Adsorbed layer on the two-sublattice honeycomb lattice, with a hard core, V₂, V₂′, V₃, ε_A and ε_B

The infinite two-sublattice honeycomb lattice consists of the integer points (x, y) with x − y ≡ 1 (type A) or 2 (type B) mod 3, with metric R² = x² + xy + y². Each site has an occupation n = 0 or 1, and H = Σ V nᵢnⱼ, counting each pair once, with couplings labelled by symmetry class. No two particles may form a pair of class 1. A particle also costs ε_A on type A and ε_B on type B. The particles model adatoms on the fcc (A) and hcp (B) hollows of a (111) face, ignoring any lower symmetry of the substrate.

class | R² | example | pairs per site
1 | 1 | (1,0) to (0,1), A–B | 3/2
2 | 3 | (1,0) to (0,2), A–A | 3/2
2′ | 3 | (2,0) to (0,1), B–B | 3/2
3 | 4 | (1,0) to (−1,0), A–B | 3/2

Bound the least energy per site E₀ at each coverage θ from 0 to close packing, for (V₂, V₂′, V₃, ε_A, ε_B) = (20, 14, 9, 3, 0), (3, 3, 1, 0, 2), (5, 5, 4, 2, 0), (8, 3, 4, 5, 0), (12, 13, −2, 0, 8) and (20, 14, −17, 0, 0).

With spatial averages θ = ⟨n⟩ and P = ⟨nᵢnⱼ⟩, the energy per site is E = (3/2)V₂P₂ + (3/2)V₂′P₂′ + (3/2)V₃P₃ + (1/2)ε_A θ_A + (1/2)ε_B θ_B. An inequality that holds in every state of a small cluster can be averaged over all the cluster's symmetry images. That makes it a linear constraint on these moments in any configuration, periodic or not. Below, a, b, c, … are the values on a cluster's sites, in order, and brackets give the classes of their pairs. Coexisting domains of two structures attain the chord between their points (θ, E). Kanamori's method proves a chord to be E₀ by writing E minus the chord as a sum of nonnegative terms. Overall θ = (θ_A + θ_B)/2.

For (20, 14, 9, 3, 0), E = (3/2)θ_A + 30P₂ + 21P₂′ + (27/2)P₃. A search of periodic cells suggests these structures, with moments (θ_A, θ_B, P₂, P₂′, P₃):
I: the empty lattice; (0, 0, 0, 0, 0); θ = 0, E = 0
II: particles only at (0,1), with periods (3,0), (0,3) (6-site √3×√3 cell); (0, 1/3, 0, 0, 0); θ = 1/6, E = 0
III: particles only where 4x − y ≡ 1, 11 mod 12 (8-site cell); (1/4, 1/4, 0, 0, 1/6); θ = 1/4, E = 21/8
IV: particles only where 4x − y ≡ 1, 8, 14 mod 15 (10-site cell); (1/5, 2/5, 0, 2/15, 2/15); θ = 3/10, E = 49/10
V: particles only where 4x − y ≡ 1, 8, 11, 14, 20 mod 21 (14-site √7×√7 cell); (1/7, 4/7, 0, 2/7, 1/7); θ = 5/14, E = 57/7
VI: vacancies on type A and particles on type B; (0, 1, 0, 1, 0); θ = 1/2, E = 21

Chord I–II is exact, as E = (3/2)θ_A + 30P₂ + 21P₂′ + (27/2)P₃ ≥ 0.
On the centred triangle a (1,−1), b (1,0), c (2,0), d (0,1) [types BABB; ab, bc, bd excluded; ac, ad, cd in class 2′], the integer N = a+b+c+d has ⟨N⟩ = θ_A + 3θ_B and ⟨N²⟩ = θ_A + 3θ_B + 6P₂′, so (N−1)(N−2) ≥ 0 gives L₁ = 1 − θ_A − 3θ_B + 3P₂′ ≥ 0.
On the regular hexagon a (1,0), b (2,0), c (0,1), d (2,1), e (0,2), f (1,2) [types ABBAAB; ab, ac, bd, ce, df, ef excluded; ad, ae, de in 2; bc, bf, cf in 2′; af, be, cd in 3], N = a+b+c+d+e+f has ⟨N⟩ = 3θ_A + 3θ_B and ⟨N²⟩ = 3θ_A + 3θ_B + 6P₂ + 6P₂′ + 6P₃, so (N−1)(N−2) ≥ 0 gives L₂ = 1 − 3θ_A − 3θ_B + 3P₂ + 3P₂′ + 3P₃ ≥ 0.
Chord II–III is exact, as E − ((63/2)θ − 21/4) = (3/4)L₁ + (9/2)L₂ + (33/2)P₂ + (21/4)P₂′ ≥ 0.
On the centred triangle a (1,0), b (−1,1), c (0,1), d (0,2) [types AABA; ac, bc, cd excluded; ab, ad, bd in 2], N = a+b+c+d has ⟨N⟩ = 3θ_A + θ_B and ⟨N²⟩ = 3θ_A + θ_B + 6P₂, so (N−1)(N−2) ≥ 0 gives L₃ = 1 − 3θ_A − θ_B + 3P₂ ≥ 0.
Chord III–IV is exact, as E − ((91/2)θ − 35/4) = (5/2)L₁ + (9/2)L₂ + (7/4)L₃ + (45/4)P₂ ≥ 0.
On a (1,0), b (2,0), c (0,1), d (2,1), e (0,2) [types ABBAA; ab, ac, bd, ce excluded; ad, ae, de in 2; bc in 2′; be, cd in 3], N = a+b+c+d+e has ⟨N⟩ = 3θ_A + 2θ_B and ⟨N²⟩ = 3θ_A + 2θ_B + 6P₂ + 2P₂′ + 4P₃, so (N−1)(N−2) ≥ 0 gives L₄ = 1 − 3θ_A − 2θ_B + 3P₂ + P₂′ + 2P₃ ≥ 0.
Chord IV–V is exact, as E − ((227/4)θ − 97/8) = (19/4)L₁ + (5/8)L₃ + (27/4)L₄ + (63/8)P₂ ≥ 0.
On (1,0), (2,0), (0,1) [types ABB; ab, ac excluded; bc in 2′], (a+b+c−1)(a+b+c−2) ≥ 0 gives L₅ = 1 − θ_A − 2θ_B + P₂′ ≥ 0.
Chord V–VI is exact, as E − (90θ − 24) = 3L₃ + (27/4)L₄ + (57/4)L₅ + (3/4)P₂ ≥ 0.
On (1,0), (0,1) [types AB; excluded], L₆ = ⟨(1−a)(1−b)⟩ = 1 − θ_A − θ_B ≥ 0.
Also 1/2 − θ = (1/2)L₆, so VI is close-packed.

So at chemical potential μ the ground state has θ = 1/6 for 0 < μ < 63/2, θ = 1/4 for 63/2 < μ < 91/2, θ = 3/10 for 91/2 < μ < 227/4 and θ = 5/14 for 227/4 < μ < 90. A linear program at fixed θ also bounds E₀, starting from the range that the one-site moments leave each term alone (Fréchet's inequalities). The table gives its bound at the θ of II, III, IV, V and VI as larger clusters are admitted, and the worst gap there, relative to |E| = 21 of VI.

θ | 1/6 | 1/4 | 3/10 | 5/14 | 1/2 | gap
each term alone (Fréchet) | 0 | 0 | 3/20 | 9/28 | 3/4 | 96%
plus L on ≤ 2 sites | 0 | 0 | 3/20 | 9/28 | 3/4 | 96%
plus L on ≤ 3 sites | 0 | 0 | 3/10 | 9/14 | 45/4 | 46%
plus L on ≤ 4 sites | 0 | 3/8 | 31/10 | 87/14 | 21 | 11%
plus L on ≤ 5 sites | 0 | 33/16 | 49/10 | 57/7 | 21 | 2.7%
plus L on ≤ 6 sites | 0 | 21/8 | 49/10 | 57/7 | 21 | 0

For (3, 3, 1, 0, 2), E = θ_B + (9/2)P₂ + (9/2)P₂′ + (3/2)P₃. The candidates are:
I: θ = 0, E = 0
VII: particles only at (1,0), with periods (3,0), (0,3) (6-site √3×√3 cell); (1/3, 0, 0, 0, 0); θ = 1/6, E = 0
III: θ = 1/4, E = 1/2
VIII: particles only where 4x − y ≡ 1, 7, 14 mod 15 (10-site cell); (2/5, 1/5, 2/15, 0, 2/15); θ = 3/10, E = 1
IX: particles only where 4x − y ≡ 1, 4, 7, 14, 16 mod 21 (14-site √7×√7 cell); (4/7, 1/7, 2/7, 0, 1/7); θ = 5/14, E = 23/14
X: particles on type A and vacancies on type B; (1, 0, 1, 0, 0); θ = 1/2, E = 9/2

Chord I–VII is exact, as E = θ_B + (9/2)P₂ + (9/2)P₂′ + (3/2)P₃ ≥ 0.
Chord VII–III is exact, as E − (6θ − 1) = (1/2)L₂ + (1/2)L₃ + (3/2)P₂ + 3P₂′ ≥ 0.
Chord III–VIII is exact, as E − (10θ − 2) = (1/2)L₁ + (1/2)L₂ + L₃ + (3/2)P₂′ ≥ 0.
On a (1,0), b (2,0), c (0,1), d (0,2), e (1,2) [types ABBAB; ab, ac, cd, de excluded; ad in 2; bc, be, ce in 2′; ae, bd in 3], N = a+b+c+d+e has ⟨N⟩ = 2θ_A + 3θ_B and ⟨N²⟩ = 2θ_A + 3θ_B + 2P₂ + 6P₂′ + 4P₃, so (N−1)(N−2) ≥ 0 gives L₇ = 1 − 2θ_A − 3θ_B + P₂ + 3P₂′ + 2P₃ ≥ 0.
Chord VIII–IX is exact, as E − ((45/4)θ − 19/8) = (3/8)L₁ + (5/4)L₃ + (3/4)L₇ + (9/8)P₂′ ≥ 0.
On (−1,0), (1,0), (0,1) [types BAB; bc excluded; ac in 2′; ab in 3], (b+c−a)(b+c−a−1) ≥ 0 gives L₈ = θ_B − P₂′ − P₃ ≥ 0.
On a (1,0), b (2,0), c (0,1), d (0,2) [types ABBA; ab, ac, cd excluded; ad in 2; bc in 2′; bd in 3], N = a+b+c+d has ⟨N⟩ = 2θ_A + 2θ_B and ⟨N²⟩ = 2θ_A + 2θ_B + 2P₂ + 2P₂′ + 2P₃, so (N−1)(N−2) ≥ 0 gives L₉ = 1 − 2θ_A − 2θ_B + P₂ + P₂′ + P₃ ≥ 0.
Chord IX–X is exact, as E − (20θ − 11/2) = L₁ + 3L₈ + (9/2)L₉ ≥ 0.
So θ = 1/6 for 0 < μ < 6, θ = 1/4 for 6 < μ < 10, θ = 3/10 for 10 < μ < 45/4 and θ = 5/14 for 45/4 < μ < 20. At θ = 1/2 the linear program's bound, with Fréchet's inequalities always kept, drops from 9/2 to 4 without L₈ and 29/8 without L₉. No other single L matters there.

For (5, 5, 4, 2, 0), E = θ_A + (15/2)P₂ + (15/2)P₂′ + 6P₃. The candidates are:
I: θ = 0, E = 0
II: θ = 1/6, E = 0
XI: particles only at (2,0), (0,1), with periods (3,0), (0,3) (6-site √3×√3 cell); (0, 2/3, 0, 1/3, 0); θ = 1/3, E = 5/2
V: θ = 5/14, E = 22/7
VI: θ = 1/2, E = 15/2

Chord I–II is exact, as E = θ_A + (15/2)P₂ + (15/2)P₂′ + 6P₃ ≥ 0.
Chord II–XI is exact, as E − (15θ − 5/2) = (1/2)L₁ + 2L₂ + (3/2)P₂ ≥ 0.
Chord XI–V is exact, as E − (27θ − 13/2) = (1/2)L₁ + 6L₉ + (3/2)P₂ ≥ 0.
Chord V–VI is exact, as E − ((61/2)θ − 31/4) = (1/4)L₃ + (3/2)L₅ + 6L₉ + (3/4)P₂ ≥ 0.
So θ = 1/6 for 0 < μ < 15, θ = 1/3 for 15 < μ < 27 and θ = 5/14 for 27 < μ < 61/2. At θ = 1/2 the linear program's bound drops from 15/2 to 59/8 without L₅ and 51/8 without L₉. No other single L matters there.

For (8, 3, 4, 5, 0), E = (5/2)θ_A + 12P₂ + (9/2)P₂′ + 6P₃. The candidates are:
I: θ = 0, E = 0
II: θ = 1/6, E = 0
XI: θ = 1/3, E = 3/2
VI: θ = 1/2, E = 9/2

Chord I–II is exact, as E = (5/2)θ_A + 12P₂ + (9/2)P₂′ + 6P₃ ≥ 0.
Chord II–XI is exact, as E − (9θ − 3/2) = (5/4)L₁ + (1/4)L₂ + (45/4)P₂ + (21/4)P₃ ≥ 0.
Chord XI–VI is exact, as E − (18θ − 9/2) = L₄ + (7/2)L₅ + 9P₂ + 4P₃ ≥ 0.
So θ = 1/6 for 0 < μ < 9 and θ = 1/3 for 9 < μ < 18.

For (12, 13, −2, 0, 8), E = 4θ_B + 18P₂ + (39/2)P₂′ − 3P₃. The candidates are:
I: θ = 0, E = 0
VII: θ = 1/6, E = 0
XII: particles only at (1,0), (1,2), with periods (2,2), (−2,4) (8-site 2×2 cell); (1/4, 1/4, 0, 0, 1/4); θ = 1/4, E = 1/4
IX: θ = 5/14, E = 37/7
XIII: particles only at (0,−1), (4,−1), (1,0), (−1,1), (2,1), (3,2), (−1,3), (1,3), (3,4), with periods (6,0), (0,6) (24-site 2√3×2√3 cell); (1/2, 1/4, 1/4, 1/12, 1/6); θ = 3/8, E = 53/8
X: θ = 1/2, E = 18

Chord I–VII is exact, as E = 3L₈ + θ_B + 18P₂ + (45/2)P₂′ ≥ 0.
Chord VII–XII is exact, as E − (3θ − 1/2) = (1/2)L₃ + 3L₈ + (33/2)P₂ + (45/2)P₂′ ≥ 0.
Chord XII–IX is exact, as E − (47θ − 23/2) = (11/2)L₁ + 6L₃ + 3L₈ + 6P₂′ ≥ 0.
Chord IX–XIII is exact, as E − (75θ − 43/2) = (15/2)L₁ + 2L₃ + 15L₈ + 12L₉ ≥ 0.
On a (1,−1), b (−1,0), c (1,0), d (2,0), e (−1,1), f (0,1), g (−2,2), k (0,2), l (1,2), m (−1,3) [types BBABABBABB], add these lines, whose means follow the arrows:
  −2(c + e + k) → −6θ_A
  −(a + b + d + g + l + m) − 4f → −10θ_B
  2(ad + bg + lm) + af + bf + df + fg + fl + fm − 2(ab + dl + gm) → 6P₂′
  −(ae + bc + cl + dk + em + gk) → −6P₃
Over 189 allowed states the least sum is −6, so L₁₀ = 3 − 3θ_A − 5θ_B + 3P₂′ − 3P₃ ≥ 0.
Chord XIII–X is exact, as E − (91θ − 55/2) = (7/2)L₁ + 15L₈ + 18L₉ + 2L₁₀ ≥ 0.
So θ = 1/6 for 0 < μ < 3, θ = 1/4 for 3 < μ < 47, θ = 5/14 for 47 < μ < 75 and θ = 3/8 for 75 < μ < 91. At θ = 1/2 the linear program's bound drops from 18 to 69/4 without L₈ and 119/8 without L₉. No other single L matters there.

For (20, 14, −17, 0, 0), E = 30P₂ + 21P₂′ − (51/2)P₃. The candidates are:
I: θ = 0, E = 0
XII: θ = 1/4, E = −51/8
XIV: particles only at (0,−1), (1,0), (5,0), (−1,1), (1,2), (0,4), with periods (3,3), (−3,6) (18-site 3×3 cell); (1/3, 1/3, 1/9, 1/9, 2/9); θ = 1/3, E = 0
XV: particles only at (0,−1), (4,−1), (1,0), (−1,1), (3,1), (1,2), (−1,3), (2,3), (3,4), with periods (6,0), (0,6) (24-site 2√3×2√3 cell); (1/4, 1/2, 1/12, 1/4, 1/6); θ = 3/8, E = 7/2
XVI: particles only at (3,−2), (0,−1), (4,−1), (−4,0), (−2,0), (1,0), (−1,1), (3,1), (6,1), (−3,2), (1,2), (4,2), (7,2), (−1,3), (2,3), (5,3), (3,4), (0,5), with periods (1,7), (9,−3) (44-site cell); (3/11, 6/11, 3/22, 4/11, 3/22); θ = 9/22, E = 33/4
VI: θ = 1/2, E = 21

On (0,−1), (1,0), (0,1) [types AAB; bc excluded; ab in 2; ac in 3], (b+c−a)(b+c−a−1) ≥ 0 gives L₁₁ = θ_A − P₂ − P₃ ≥ 0.
Chord I–XII is exact, as E + (51/2)θ = (51/4)L₈ + (51/4)L₁₁ + (171/4)P₂ + (135/4)P₂′ ≥ 0.
Chord XII–XIV is exact, as E − ((153/2)θ − 51/2) = (33/4)L₁ + (69/4)L₃ + (15/4)L₈ + (87/4)L₁₁ ≥ 0.
Chord XIV–XV is exact, as E − (84θ − 28) = (9/2)L₁ + 16L₃ + (5/2)L₁₀ + 18L₁₁ ≥ 0.
On a (2,−2), b (0,−1), c (1,−1), d (3,−1), e (1,0), f (2,0), g (−1,1), k (0,1), l (2,1), m (0,2) [types AABAABABAA], add:
  −(a + b + d + g + l + m) − 4e → −10θ_A
  −2(c + f + k) → −6θ_B
  2(ab + dl + gm) + ae + be + de + eg + el + em − 2(ad + bg + lm) → 6P₂
  −(af + bk + cd + cg + fm + kl) → −6P₃
Over 189 allowed states the least sum is −6, so L₁₂ = 3 − 5θ_A − 3θ_B + 3P₂ − 3P₃ ≥ 0.
On a (0,−1), b (1,−1), c (−2,0), d (−1,0), e (1,0), f (2,0), g (−1,1), k (0,1), l (2,1), m (−3,2), o (−2,2), p (0,2), r (1,2), s (−1,3), t (1,3), u (−1,4) [types ABABABABAABABBAA], add:
  −(a + e + g + l + m + p + u) → −7θ_A
  −(b + d + f + r) − 2k → −6θ_B
  ac + gm + lt + pu − (cm + tu) → 2P₂
  bf − os → 0, in class 2′
  −(bg + co + de + er + fp + gs + op + st) → −8P₃
  mu − al → 0, in a further class 6, with R² = 12
Over 2,401 allowed states the least sum is −6, so L₁₃ = 6 − 7θ_A − 6θ_B + 2P₂ − 8P₃ ≥ 0.
Chord XV–XVI is not proved: E − ((418/3)θ − 1853/38) = (339/19)L₅ + (109/38)L₉ + (11/114)L₁₀ + (1019/114)L₁₂ + (3/19)L₁₃ ≥ 0 falls 1/76 short, at moments (6/19, 9/19, 3/19, 5/19, 3/19) for which no structure was found.
Chord XVI–VI is exact, as E − ((561/4)θ − 393/8) = (141/8)L₅ + (27/8)L₉ + (69/8)L₁₂ + (3/8)L₁₃ ≥ 0.
So θ = 1/4 for −51/2 < μ < 153/2 and θ = 1/3 for 153/2 < μ < 84. This leaves out the structures next to an unproved chord. At θ = 1/2 the linear program's bound drops from 21 to 81/4 without L₉. No other single L matters there.

The searches whose results were kept took 2 s.